Is the CCSD density matrix that of any state? Methylphosphaethyne (CH₃CP) with C1–C2 at 2.1 Å, (10e, 9o)

The model geometry is C3v, with these bond lengths in Å: C1–P 1.55; C1–C2 1.46; C2–H1, C2–H2, C2–H3 1.10. Angles: P–C1–C2 180°, H1–C2–C1 111°. From there C1–C2 is set to 2.1 Å, the pieces moving rigidly. H is the Coulomb Hamiltonian of 10 electrons in the 9 natural orbitals of a ¹A′ CASSCF/cc-pVDZ solution, with 10 inner orbitals (8 a′, 2 a″) kept full. This finite model is defined by its integrals in double precision, and its lower bounds say nothing about the continuum.

Orbitals (Cs labels; main atomic weights):
1 (a′): mainly s; P 3s 78%, C1 2s 9%
2 (a′): σ(C1–P); P 3p 51%, C1 2s 36%
3 (a′), 4 (a″): π(C1–P); P 3p 51%, C1 2p 48%
5 (a′): σ(C1–C2); C1 2p 38%, C2 2p 38%
6 (a′): σ*(C1–C2); C2 2p 45%, C1 2p 21%, C1 2s 18%
7 (a′), 8 (a″): π*(C1–P); C1 2p 51%, P 3p 48%
9 (a′): σ*(C1–P); P 3p 43%, C1 2p 23%, C1 2s 18%

The determinant Φ with occupations |222220000⟩ lies at −418.0673 hartree. E is H's lowest singlet eigenvalue, in millihartree (mEh) from there, and −E will be called the correlation energy. Which positivity conditions do the CCSD moments break, and does that take the CCSD energy below E?

Energy bounds are rounded outwards (lower ones down, upper ones up), and the Hartree–Fock, MP2, CCSD and CCSD(T) energies towards E. The bounds' gaps, and the percentages that follow, come from the printed numbers.

⟨H⟩ is linear in the one- and two-electron density matrices (the moments), so its minimum under conditions that every state obeys is a lower bound, here certified in interval arithmetic. The minimizing moments are called the optimum. With annihilators a, occupations n = a†a and their total N, ⟨B†B⟩ ≥ 0 for any linear combination B of monomials aa (D), a†a† (Q) or a†a (G). For aaa (T1) or a†aa (T2), the three-electron terms cancel in ⟨B†B + BB†⟩ ≥ 0. The moments are spin-invariant, and obey the sum rules ⟨X(N − 10)⟩ = ⟨XS_z⟩ = 0 for X = 1 or a†a.

Full CI (2,744 ¹A′ functions) gives a state Ψ with the leading weights |222220000⟩ 0.859, |222202000⟩ 0.035, |221120110⟩ 0.021, |220220200⟩ 0.019, |222020020⟩ 0.019, |221211100⟩ 0.0048. Ψ proves E ≤ −158.558 and is numerically exact, so a lower bound's gap to that is its own slack. MP2, CCSD (iterated from the CISD amplitudes) and CCSD(T) are floating-point values for the same H, on the restricted Hartree–Fock solution that Φ relaxes to. Its HOMO–LUMO gap is 0.54 hartree. In mEh from Φ, it lies at −0.917, MP2 at −143.417, CCSD at −154.682 and CCSD(T) at −156.677.

The CCSD moments are symmetrized matrix elements between its left (Λ) and right states. They obey the sum rules and give its energy, but since the two states differ, squares need not be positive. Like the optima, they are uncertified. In this selection, n with no arrow counts both spins, and S is an orbital's spin.
rounded mean of | Ψ | CCSD | DQG+T1+T2 | DQG
n₁ | 1.993 | 1.994 | 1.992 | 1.985
n₂ | 1.970 | 1.973 | 1.968 | 1.953
n₃, n₄ | 1.916 | 1.921 | 1.912 | 1.900
n₅ | 1.905 | 1.909 | 1.903 | 1.898
n₆ | 0.097 | 0.093 | 0.100 | 0.112
n₇, n₈ | 0.089 | 0.083 | 0.093 | 0.110
n₉ | 0.025 | 0.024 | 0.026 | 0.033
a†₆↑a†₆↓a₅↓a₅↑ | −0.191 | −0.188 | −0.191 | −0.204
a†₇↑a†₇↓a₃↓a₃↑ | −0.143 | −0.141 | −0.145 | −0.146
a†₉↑a†₉↓a₂↓a₂↑ | −0.044 | −0.044 | −0.045 | −0.071
S₃·S₇ | −0.017 | −0.015 | −0.016 | −0.017
S₃·S₄ | −0.011 | −0.011 | −0.012 | −0.021

An eigenvalue is the least value of a condition's mean square over B with coefficients of norm 1. For the CCSD moments:
condition | eigenvalue | its operator B
D | −0.00053 | 0.70 a₇↓a₇↑ − 0.70 a₈↓a₈↑ + …
Q | −0.00059 | 0.70 a†₃↑a†₃↓ − 0.70 a†₄↑a†₄↓ + 0.10 a†₇↑a†₇↓ − 0.10 a†₈↑a†₈↓
G | −0.00045 | 0.46 a†₅↑a₆↑ − 0.46 a†₅↓a₆↓ + 0.35 a†₃↑a₇↑ − 0.35 a†₃↓a₇↓ + 0.35 a†₄↑a₈↑ + …
T1 | −0.00011 | 0.66 a₇↓a₇↑a₁↑ − 0.66 a₈↓a₈↑a₁↑ − 0.15 a₉↓a₇↑a₃↑ + 0.15 a₉↓a₈↑a₄↑ + 0.13 a₇↓a₇↑a₂↑ + …
T2 | −0.00030 | 0.42 n₇↑a₃↑ + 0.35 a†₈↑a₇↑a₄↑ + 0.27 a†₈↓a₇↓a₄↑ + 0.25 n₉↑a₃↑ + 0.24 n₇↓a₃↑ + …

CCSD violates D, for example on orbitals 3, 4 [π(C1–P)] and 7, 8 [π*(C1–P)]. Take B₁ = a₄↓a₃↑, B₂ = a₄↑a₃↓ and B₃ = a₈↓a₇↑.
rounded mean of | Ψ | CCSD
B₁†B₁ = n₃↑n₄↓ | 0.92768 | 0.92993
B₂†B₂ = n₃↓n₄↑ | 0.92768 | 0.92993
B₃†B₃ = n₇↑n₈↓ | 0.01221 | 0.00909
B₁†B₂ = a†₃↑a†₄↓a₄↑a₃↓ | −0.00718 | −0.00757
B₁†B₃ = a†₃↑a†₄↓a₈↓a₇↑ | −0.08726 | −0.08291
B₂†B₃ = a†₃↓a†₄↑a₈↓a₇↑ | 0.04237 | 0.04407
For B = 2B₁ − B₂ + 20B₃, the last column gives ⟨B†B⟩ = 4×0.92993 + 0.92993 + 400×0.00909 + 4×0.00757 − 80×0.08291 − 40×0.04407 = −0.07967, against 0.87552 in Ψ.

CCSD violates Q, for example on orbitals 2 [σ(C1–P)], 3 [π(C1–P)] and 7 [π*(C1–P)]. Take B₁ = a†₇↑a†₇↓, B₂ = a†₃↑a†₃↓ and B₃ = a†₂↑a†₂↓.
rounded mean of | Ψ | CCSD
B₁†B₁ = (1−n₇↑)(1−n₇↓) = 1 − n₇↑ − n₇↓ + n₇↑n₇↓ | 0.93653 | 0.94037
B₂†B₂ = (1−n₃↑)(1−n₃↓) = 1 − n₃↑ − n₃↓ + n₃↑n₃↓ | 0.02327 | 0.02136
B₃†B₃ = (1−n₂↑)(1−n₂↓) = 1 − n₂↑ − n₂↓ + n₂↑n₂↓ | 0.00520 | 0.00452
B₁†B₂ = a₇↓a₇↑a†₃↑a†₃↓ = a†₃↑a†₃↓a₇↓a₇↑ | −0.14271 | −0.14134
B₁†B₃ = a₇↓a₇↑a†₂↑a†₂↓ = a†₂↑a†₂↓a₇↓a₇↑ | −0.03559 | −0.03379
B₂†B₃ = a₃↓a₃↑a†₂↑a†₂↓ = a†₂↑a†₂↓a₃↓a₃↑ | 0.00669 | 0.00646
For B = B₁ + 7B₂ − 3B₃, the last column gives ⟨B†B⟩ = 0.94037 + 49×0.02136 + 9×0.00452 − 14×0.14134 + 6×0.03379 − 42×0.00646 = −0.01965, against 0.05818 in Ψ.

CCSD violates G, for example on orbitals 3, 4 [π(C1–P)] and 7, 8 [π*(C1–P)]. Take B₁ = a†₇↑a₄↓ and B₂ = a†₃↑a₈↓.
rounded mean of | Ψ | CCSD
B₁†B₁ = n₄↓(1−n₇↑) = n₄↓ − n₄↓n₇↑ | 0.92374 | 0.92630
B₂†B₂ = (1−n₃↑)n₈↓ = n₈↓ − n₃↑n₈↓ | 0.01047 | 0.00729
B₁†B₂ = a†₄↓a₇↑a†₃↑a₈↓ = −a†₃↑a†₄↓a₈↓a₇↑ | 0.08726 | 0.08291
In the last column the cross term's size exceeds the Cauchy–Schwarz limit √(0.92630×0.00729) = 0.08217. For B = B₁ − 11B₂, ⟨B†B⟩ = 0.92630 + 121×0.00729 − 22×0.08291 = −0.01563, against 0.27089 in Ψ.

The lower bounds L are:
conditions | L | gap over −E | seconds
DQ | −1310.585 | 727% | 0.4
DQG | −184.476 | 16% | 0.6
DQG+T1 | −170.062 | 7.3% | 1.6
DQG+T1+T2 | −160.184 | 1.0% | 13
Each comes with an identity ⟨H⟩ − L = a sum of squares, which holds for any moments that obey the sum rules. Split by condition, the certificates found give, in mEh:
certificate | moments | D | Q | G | T1 | T2 | rounding | ⟨H⟩ − L
DQ | Ψ | 165.694 | 986.333 | – | – | – | 0.000 | 1152.027
DQ | CCSD | 167.145 | 988.758 | – | – | – | 0.000 | 1155.903
DQG | Ψ | 1.850 | 5.809 | 18.258 | – | – | 0.001 | 25.918
DQG | CCSD | 1.767 | 6.035 | 21.992 | – | – | 0.000 | 29.794
DQG+T1 | Ψ | 0.107 | 0.948 | 4.307 | 6.142 | – | 0.000 | 11.504
DQG+T1 | CCSD | 0.099 | 1.050 | 8.705 | 5.526 | – | 0.000 | 15.380
DQG+T1+T2 | Ψ | 0.030 | 0.063 | 0.433 | 0.000 | 1.099 | 0.001 | 1.626
DQG+T1+T2 | CCSD | 0.030 | 0.091 | 2.350 | 0.000 | 3.030 | 0.001 | 5.502

CCSD is at least 3.876 mEh above E (about 2.4% of −E), although no state has its moments. CCSD(T) is at least 1.881 mEh above E (about 1.2% of −E). MP2 is at least 15.141 mEh above E (about 9.5% of −E).